The best order of 5 unequal ions in a linear harmonic trap

5 classical particles move on the x axis: 3 of kind A (charge q = 1, trap energy 0.5x²), 1 of kind B (charge q = 2, trap energy 0.5x²) and 1 of kind C (charge q = 2, trap energy 1.5x²). A pair at distance r adds qq′/r. Find the order in the ground state, and enclose its energy E₀.

Bounds, including the cost of other orders, are rounded outwards (lower ones down, upper ones up), and the closest rival's energy down and its slack up. Percentages come from the printed bounds.

Clusters first. Write each trap energy as kx²/2. The k total 7, so Lagrange's identity bounds the trap energy below by Σ_pairs kk′r²/14, and each pair can be minimized alone.
pair | number | energy | best r | minimum
AA | 3 | (1/14)r² + 1/r | 1.913 | 0.7841
AB | 3 | (1/14)r² + 2/r | 2.41 | 1.2447
AC | 3 | (3/14)r² + 2/r | 1.671 | 1.7952
BC | 1 | (3/14)r² + 4/r | 2.105 | 2.8497
So E₀ ≥ 14.32. The sum of a triple's three such pair energies has the minimum (certified as below) AAA 2.625 (×1), AAB 3.548 (×3), ACA 4.605 (×3), ACB 6.107 (×3). Each pair lies in 3 triples, and dividing the total by 3 gives E₀ ≥ 15.13. The 5 clusters of 4, divided by 3, give 16.15.

In a fixed order each pair energy is convex in x′ − x, so it lies above its tangent at trial positions, a constant force qq′/r². The particles then decouple. With G the net force on one from the others, minimizing kx²/2 − Gx gives E ≥ E_trial − Σ (kx − G)²/(2k) for that whole order. Take AACAB at −2, −1.1, −0.1, 1, 2.3. For each later particle, a row gives the distance, the pair energy and the force on that particle.
A₁ | 0.9, 1.1111, 1.235 | 1.9, 1.0526, 0.554 | 3, 0.3333, 0.111 | 4.3, 0.4651, 0.108
A₂ | 1, 2, 2 | 2.1, 0.4762, 0.227 | 3.4, 0.5882, 0.173
C₃ | 1.1, 1.8182, 1.653 | 2.4, 1.6667, 0.694
A₄ | 1.3, 1.5385, 1.183
particle | G | kx | slack
A₁ | −2.008 | −2 | 3.2×10⁻⁵
A₂ | −1.165 | −1.1 | 0.0021
C₃ | 0.207 | −0.3 | 0.043
A₄ | 0.808 | 1 | 0.018
B₅ | 2.158 | 2.3 | 0.010
The rows' pair energies sum to 2.9621 + 3.0644 + 3.4849 + 1.5385, and the trap adds 5.7650. The minimum for AACAB is therefore in [16.741, 16.815].

trial for AACAB | lower | upper | gap/E₀
equal spacing 1.1 from −2.2, matched to the equilibrium | 16.14 | 16.96 | 4.9%
equilibrium rounded to 0.1 | 16.741 | 16.815 | 0.44%
equilibrium rounded to 0.01 | 16.7979 | 16.7999 | 0.012%
equilibrium rounded to 0.001 | 16.7996415 | 16.7996444 | 1.7×10⁻⁵%
Measured from the final upper bound, the cluster bounds leave 15%, 9.9% and 3.9%.

The closest rival, AAACB, taken at −2.08, −1.21, −0.43, 0.53, 2.14, has the unbalanced forces −0.014, 0.049, −0.032, −0.009, −0.004, so it can't go below its energy less its slack, 17.069 − 0.002 = 17.067. Certifying all 10 orders (up to reflection) at their equilibria, in interval arithmetic, took 0.01 s.
rank | order | spacings | E, at least
1 | AACAB | 0.90, 1.03, 1.04, 1.28 | 16.7996437
2 | AAACB | 0.87, 0.77, 0.96, 1.61 | 17.068
3 | ACAAB | 1.20, 0.95, 0.79, 1.24 | 17.109
4 | AACBA | 0.90, 1.02, 1.29, 1.07 | 17.89
5 | BAAAC | 1.23, 0.76, 0.72, 0.93 | 18.04
6 | ABACA | 1.04, 1.02, 0.95, 1.19 | 18.21
7 | AABCA | 0.86, 0.95, 1.17, 1.19 | 18.71
8 | ABAAC | 1.03, 1.00, 0.73, 0.92 | 19.17
9 | AABAC | 0.85, 0.93, 0.93, 0.92 | 19.68
10 | AAABC | 0.85, 0.74, 0.91, 1.12 | 19.77
The first equilibrium's energy is at most 16.7996438. So 16.7996437 ≤ E₀ ≤ 16.7996438, and the ground state is AACAB. Any inequivalent order costs at least 0.26 more, about 1.5% of E₀.